Weighted clusters for the spin-1/2 Heisenberg model in a field on the Pt₃O₄ net, h = 1.5

Spins 1/2 sit on the infinite Pt₃O₄ net (four- and three-coordinated sites). Its 3D cell has 14 sites (A1 to A6, B1 to B8), and B2(0,1,0) is B2 shifted by (0,1,0) cells. Each cell's 24 bonds are equivalent, with J = 1: A1–B1, A1–B2, A1–B3, A1–B4, A2–B2(0,1,0), A2–B3, A2–B6, A2–B8(0,1,0), A3–B1(0,−1,0), A3–B4, A3–B5, A3–B7, A4–B5, A4–B6, A4–B7(0,1,0), A4–B8, A5–B2, A5–B4(0,0,1), A5–B5(1,0,1), A5–B8(1,0,0), A6–B1, A6–B3(0,0,−1), A6–B6(1,0,−1), A6–B7(1,1,0).
H = Σ J Sᵢ·Sⱼ − h Σ Sᶻᵢ counts each bond once, with h = 1.5 and ħ = 1. Bound the ground-state energy per site, e.

Bounds are rounded outwards (lower ones down, upper ones up), and the levels in the term-by-term sum down. Unless stated otherwise, gaps and percentages come from the printed numbers.

Let c be the mean of ⟨S·S⟩ over the bonds and m(A), m(B) those of ⟨Sᶻ⟩ over each letter's sites. Then e = (12/7)c − (9/14)m(A) − (6/7)m(B). Let each bond take the field 0.375 |J| from an A site and 0.5 |J| from a B site. One bond splits by its total Sᶻ, with levels −0.25 ± √(0.5² + 0.0625²), −0.1875, 0.6875. Term by term, e ≥ −(12/7) × 0.7539 = −1.2924.

Any state bounds e from above. These repeat a unit along the given cell vectors, perhaps with commuting or disjoint gates on top, so that interval arithmetic can evaluate them on the infinite lattice.
optimized unit | repeated by | e ≤
14 unentangled spins | (1,0,0) (0,1,0) (0,0,1) | −0.6071
14 spins with 24 commuting gates exp(−iθSᶻSᶻ), one a bond, in local axes | (1,0,0) (0,1,0) (0,0,1) | −0.7053
one 16-site and one 12-site cluster | (1,0,0) (0,1,0) (0,0,2) | −0.6762
one 16-site and one 12-site cluster joined by five 4-site, one 3-site and one 2-site gate | (1,0,0) (0,1,0) (0,0,2) | −0.7129

For Anderson's cluster bound, spread one cell's total couplings, 24 for c, −9 for m(A) and −12 for m(B), over the matching terms in a cluster, to make an operator W. Averaged over its symmetry copies, ⟨W⟩ = 14e in the ground state, so e ≥ λ/14 for its lowest eigenvalue λ. The weights can be tuned, and other terms added with weights that cancel over equivalent places, since neither changes that average. These are six of 46 clusters tried with tuned weights, each the best trade-off of bound and simplicity in its size range, except V, picked as a weaker contrast:
I, B1 with its three neighbours and one further site: B1, A1, B2, A6, A3(0,1,0)
II, B1 with its three neighbours and three further sites: B1, A1, B2, A6, A3(0,1,0), B3, B4
III, A1 with its four neighbours and four further sites: A1, B1, B2, B3, B4, A2, A5(0,0,−1), A3, A6(0,0,1)
IV, A1 with its four neighbours and six further sites: A1, B1, B2, B3, B4, A2, A5(0,0,−1), A3, A6(0,0,1), A5, A2(0,−1,0)
V, an octagon with four of its twelve neighbours: A1, B2, A2(0,−1,0), B8, A4, B5, A3, B4, A5, A5(−1,0,0), A5(0,0,−1), A5(−1,0,−1)
VI, A1 with its four neighbours and eight further sites: A1, B1, B2, B3, B4, A2, A3, A5, A6, A2(0,−1,0), A3(0,1,0), A5(0,0,−1), A6(0,0,1)

The table has certified lower bounds on e, with the number of free weights in brackets. The gap is from a row's best bound to the best trial state's energy, relative to that energy's magnitude, 0.7129.
cluster | sites | bonds | equal weights | tuned weights | added pair terms | added three-site terms | gap | seconds
I | 5 | 4 | −0.9166 | −0.8232 (4) | −0.8186 (10) | −0.8178 (16) | 15% | 0.2
II | 7 | 6 | −0.9755 | −0.7859 (6) | −0.7697 (18) | −0.7645 (39) | 7.2% | 0.7
III | 9 | 8 | −0.9170 | −0.7740 (4) | −0.7586 (12) | −0.7564 (24) | 6.1% | 2
IV | 11 | 10 | −0.8565 | −0.7649 (10) | −0.7491 (48) | not run | 5.1% | 3
V | 12 | 12 | −0.8073 | −0.7881 (2) | −0.7849 (6) | −0.7848 (11) | 10% | 2
VI | 13 | 12 | −0.8154 | −0.7579 (2) | −0.7475 (6) | not run | 4.9% | 3
On VI, tuned weights close 56% of the gap from −0.8154 and added pair terms 10%. The 11 sites of IV beat the 12 of V by 0.0357.

Number the sites of VI from 1 to 13. Each row's terms share its weight evenly.
for | terms | equal weight | mean in a ground state of that W | tuned weight
c | 1–2, 1–3, 1–4, 1–5 | 8 | −0.279 | 13.9
c | 2–9, 2–11, 3–8, 3–10, 4–6, 4–13, 5–7, 5–12 | 16 | −0.355 | 10.1
m(A) | 1 | −1 | 0.039 | −5.5
m(A) | 6, 7, 8, 9, 10, 11, 12, 13 | −8 | 0.245 | −3.5
m(B) | 2, 3, 4, 5 | −12 | 0.126 | −12
Equal weights let m(A) be 0.039 on site 1 but 0.245 on the equivalent site 6. Tuning gives these two terms the weights −5.5 and −0.44, and both means become 0.018 in a mixture of the tuned W's lowest states. For total Sᶻ = −1/2, 1/2, 3/2, 5/2, 7/2, W's lowest levels are −10.5328, −10.6080, −10.6116, −10.5153, −10.1529, and no other sector goes below the least of them. With these rounded weights, interval Cholesky factorization proves W ≥ −10.6117, so e ≥ −0.7580. The table's −0.7579 comes from a separate certificate, with the weights tuned to seven decimals.

That optimum still tells apart operators that the lattice makes equivalent. Added terms equalize the sets (a) and (b) in turn, each the best of up to four tried, using two of the four further free weights.
set | added terms | mean just before its turn | weight
(a) | SˣSˣ + SʸSʸ on 1–6, 1–7, 1–8, 1–9, 1–10, 1–11, 1–12, 1–13 | 0.177 | −2.4
(a) | SˣSˣ + SʸSʸ on 6–13, 7–12, 8–10, 9–11 | 0.282 | 2.4
(b) | Sᶻ₁Sᶻ₆, Sᶻ₁Sᶻ₇, Sᶻ₁Sᶻ₈, Sᶻ₁Sᶻ₉, Sᶻ₁Sᶻ₁₀, Sᶻ₁Sᶻ₁₁, Sᶻ₁Sᶻ₁₂, Sᶻ₁Sᶻ₁₃ | 0.003 | −0.9
(b) | Sᶻ₆Sᶻ₁₃, Sᶻ₇Sᶻ₁₂, Sᶻ₈Sᶻ₁₀, Sᶻ₉Sᶻ₁₁ | 0.049 | 0.9
The five earlier weights are now 13.5, 10.5, −5.2, −3.8, −12. With this rounding, W ≥ −10.4700, so e ≥ −0.7479, a gain of 0.0101. With unrounded weights, the two steps bring 86% and 14% of the gain. The table's −0.7475 comes from a separate certificate, with all six free weights tuned to seven decimals.

The best lower bound is the table's entry for VI with added pair terms, whose certificate isn't printed. So −0.7475 ≤ e ≤ −0.7129, which is 0.1058 to 0.1404 below the unentangled state's −0.6071. Diagonalizing 14 sites with periods (1,0,0) (0,1,0) (0,0,1) gives an uncertified −0.7420.
uncertified mean | optimum of cluster VI | best trial state | difference × coefficient in e
c | −0.2992 | −0.2766 | 0.0387
m(A) | 0.0111 | −0.0353 | 0.0298
m(B) | 0.2653 | 0.3050 | −0.0340
The last column adds up to 0.0345, which differs from cluster VI's gap of 0.0346 owing to rounding.

Retuning cluster IV, without added terms, at other values of h gives these bounds, beside its uncertified means:
h | e ≥ | c | m(A) | m(B)
0 | −0.6328 | −0.37 | 0.00 | 0.00
0.5 | −0.6580 | −0.36 | −0.15 | 0.24
1 | −0.7022 | −0.35 | −0.07 | 0.24
2 | −0.8539 | −0.26 | 0.09 | 0.29
2.5 | −0.9737 | −0.19 | 0.17 | 0.32
3.5 | −1.3215 | 0.18 | 0.45 | 0.47
Used as a trial state at another h, the original ground state has energy e + (−(3/7)m(A) − (4/7)m(B))(h − 1.5), which can't be below that row's bound. Since e ≤ −0.7129, h = 2.5 gives (3/7)m(A) + (4/7)m(B) ≤ (−0.9737 + 0.7129)/(−1) ≤ 0.261 and h = 0.5 gives (3/7)m(A) + (4/7)m(B) ≥ (−0.6580 + 0.7129)/1 ≥ 0.054.